The order of the low levels of two electrons on charges 2 and 3/2 at R = 0.6 bohr

Two electrons move in the continuum around fixed point charges: X(1) and X(2) are a distance R apart, where R = 0.6. In atomic units Ĥ = h₁ + h₂ + 1/r₁₂, with h = −∇²/2 − 2/r_X(1) − (3/2)/r_X(2). Energies omit the Coulomb energy among the centres, 3/0.6 = 5. The point group is C∞v, of whose rotations about the z axis only multiples of 45° are used to sort the states. Levels are numbered 1¹Σ⁺, 2¹Σ⁺, … in each sector. How much of their order can be proved?

Bounds are rounded outwards (lower ones down, upper ones up). Gaps come from the printed numbers.

The states of h below −0.32 are counted by the eigenvalues above 1 of its Birman–Schwinger kernel. Expanding that in 1300 Sturmians, with a bound on the rest, shows that eigenvalue number 31 is at most 0.899, so there are only 30: 10×σ + 6×π + 3×δ + φ. Gaussian orbitals |i⟩ approximate those, and 5×σ + 3×π + δ more allow for correlation. Bounds on their residuals prove h ≥ Σ eᵢ|i⟩⟨i| − 0.32(1 − P), where P projects on all 43. These are the main ones used below, with their radius about the centre of charge, their mean inverse distance from each kind of centre (which shows where they sit) and their e:

orbital | √⟨r²⟩ | ⟨1/r_X(1)⟩ | ⟨1/r_X(2)⟩ | e
1σ | 0.672 | 2.24 | 1.93 | −4.413
2σ | 1.37 | 1.07 | 1.13 | −1.741
1π | 1.66 | 0.79 | 0.78 | −1.448
3σ | 2.19 | 0.69 | 0.64 | −1.290
4σ | 3.5 | 0.44 | 0.45 | −0.736
5σ | 3.2 | 0.40 | 0.40 | −0.691
2π | 3.2 | 0.39 | 0.39 | −0.685
1δ | 3.3 | 0.38 | 0.38 | −0.672
3π | 4.0 | 0.36 | 0.36 | −0.656
6σ | 4.6 | 0.33 | 0.32 | −0.606

Without repulsion a configuration has its bare energy, the sum of its e. A state with an electron outside P is only known to lie above −4.413 − 0.32 = −4.733, a ceiling on every bound from these orbitals. Bazley's projection restores part of the repulsion: by Cauchy–Schwarz, 1/r₁₂ is at least the operator that is (Q r₁₂ Q)⁻¹ on a set Q of configurations and 0 elsewhere, so that replacement lowers every level. Here Q holds all 1849 products, and the true Ĥ in the same space gives upper bounds (16 s). Each gap is relative to the level's distance below the one-electron ion at −4.412.

level | leading configuration (uncertified) | its bare energy | lower | upper | gap
1¹Σ⁺ | (1σ)² 97% | −4.413 − 4.413 = −8.826 | −7.453 | −7.384 | 2.3%
1³Σ⁺ | 1σ 2σ 95% | −4.413 − 1.741 = −6.154 | −5.424 | −5.414 | 1.0%
2¹Σ⁺ | 1σ 2σ 83% | −4.413 − 1.741 = −6.154 | −5.275 | −5.246 | 3.5%
1³Π | 1σ 1π 93% | −4.413 − 1.448 = −5.861 | −5.227 | −5.220 | 0.87%
2³Σ⁺ | 1σ 3σ 94% | −4.413 − 1.290 = −5.703 | −5.201 | −5.196 | 0.64%
1¹Π | 1σ 1π 85% | −4.413 − 1.448 = −5.861 | −5.165 | −5.149 | 2.2%
3¹Σ⁺ | 1σ 3σ 86% | −4.413 − 1.290 = −5.703 | −5.138 | −5.124 | 2.0%
3³Σ⁺ | 1σ 4σ 79% | −4.413 − 0.736 = −5.149 | −4.818 | −4.811 | 1.8%
4¹Σ⁺ | 1σ 4σ 57% | −4.413 − 0.736 = −5.149 | −4.787 | −4.774 | 3.6%
2³Π | 1σ 3π 73% | −4.413 − 0.656 = −5.069 | −4.770 | −4.764 | 1.7%
4³Σ⁺ | 1σ 5σ 77% | −4.413 − 0.691 = −5.104 | −4.769 | −4.761 | 2.3%
5¹Σ⁺ | 1σ 5σ 78% | −4.413 − 0.691 = −5.104 | −4.768 | −4.760 | 2.3%
3³Π | 1σ 2π 78% | −4.413 − 0.685 = −5.098 | −4.766 | −4.759 | 2.0%
2¹Π | 1σ 2π 79% | −4.413 − 0.685 = −5.098 | −4.766 | −4.758 | 2.3%
5³Σ⁺ | 1σ 6σ 77% | −4.413 − 0.606 = −5.019 | −4.761 | −4.756 | 1.5%
1³Δ | 1σ 1δ 80% | −4.413 − 0.672 = −5.085 | −4.761 | −4.755 | 1.7%
1¹Δ | 1σ 1δ 79% | −4.413 − 0.672 = −5.085 | −4.761 | −4.754 | 2.0%
3¹Π | 1σ 3π 61% | −4.413 − 0.656 = −5.069 | −4.753 | −4.745 | 2.4%

The same calculation puts every other level at −4.744 or above, so exactly 5·1 + 4·2 + 5·3 + 4·6 = 52 states lie lower, counting each level's spin and spatial degeneracy. The proved order is 1¹Σ⁺ < 1³Σ⁺ < 2¹Σ⁺ < 1³Π < 2³Σ⁺ < 1¹Π < 3¹Σ⁺ < 3³Σ⁺ < 4¹Σ⁺ < {2³Π, 4³Σ⁺, 5¹Σ⁺, 3³Π, 2¹Π, 5³Σ⁺, 1³Δ, 1¹Δ} < 3¹Π, with chains of overlapping enclosures in braces. Within braces, 2³Π lies below 5³Σ⁺, 1³Δ and 1¹Δ. Repulsion puts 2³Σ⁺ below 1¹Π, although 1σ 3σ starts 0.158 above 1σ 1π.

Separate Temple–Lehmann bounds with correlated Gaussians narrow 1¹Σ⁺ to [−7.38940343, −7.38939915], 1³Σ⁺ to [−5.416342, −5.416029], 2¹Σ⁺ to [−5.25065, −5.25043], 1³Π to [−5.221114, −5.220928] and 3¹Σ⁺ to [−5.12634, −5.12620].

Where one configuration makes up at least half of both a triplet and a singlet of the same symmetry, the best of these enclosures test Hund's rule. The means are those of the pure configuration in each spin:

configuration | levels | ⟨r₁₂⟩ | ⟨1/r₁₂⟩ | singlet − triplet | lower level
1σ 2σ | 1³Σ⁺, 2¹Σ⁺ | 1.51, 1.27 | 0.790, 1.09 | [0.165379, 0.165912] | triplet
1σ 1π | 1³Π, 1¹Π | 1.72, 1.57 | 0.696, 0.841 | [0.055928, 0.072114] | triplet
1σ 3σ | 2³Σ⁺, 3¹Σ⁺ | 2.15, 2.11 | 0.544, 0.662 | [0.06966, 0.07480] | triplet
1σ 4σ | 3³Σ⁺, 4¹Σ⁺ | 3.38, 3.35 | 0.375, 0.432 | [0.024, 0.044] | triplet
1σ 3π | 2³Π, 3¹Π | 3.78, 3.76 | 0.339, 0.374 | [0.011, 0.025] | triplet
1σ 5σ | 4³Σ⁺, 5¹Σ⁺ | 3.00, 3.00 | 0.394, 0.400 | [−0.007, 0.009] | undecided
1σ 2π | 3³Π, 2¹Π | 3.04, 3.03 | 0.389, 0.394 | [−0.007, 0.008] | undecided
1σ 1δ | 1³Δ, 1¹Δ | 3.11, 3.11 | 0.378, 0.382 | [−0.006, 0.007] | undecided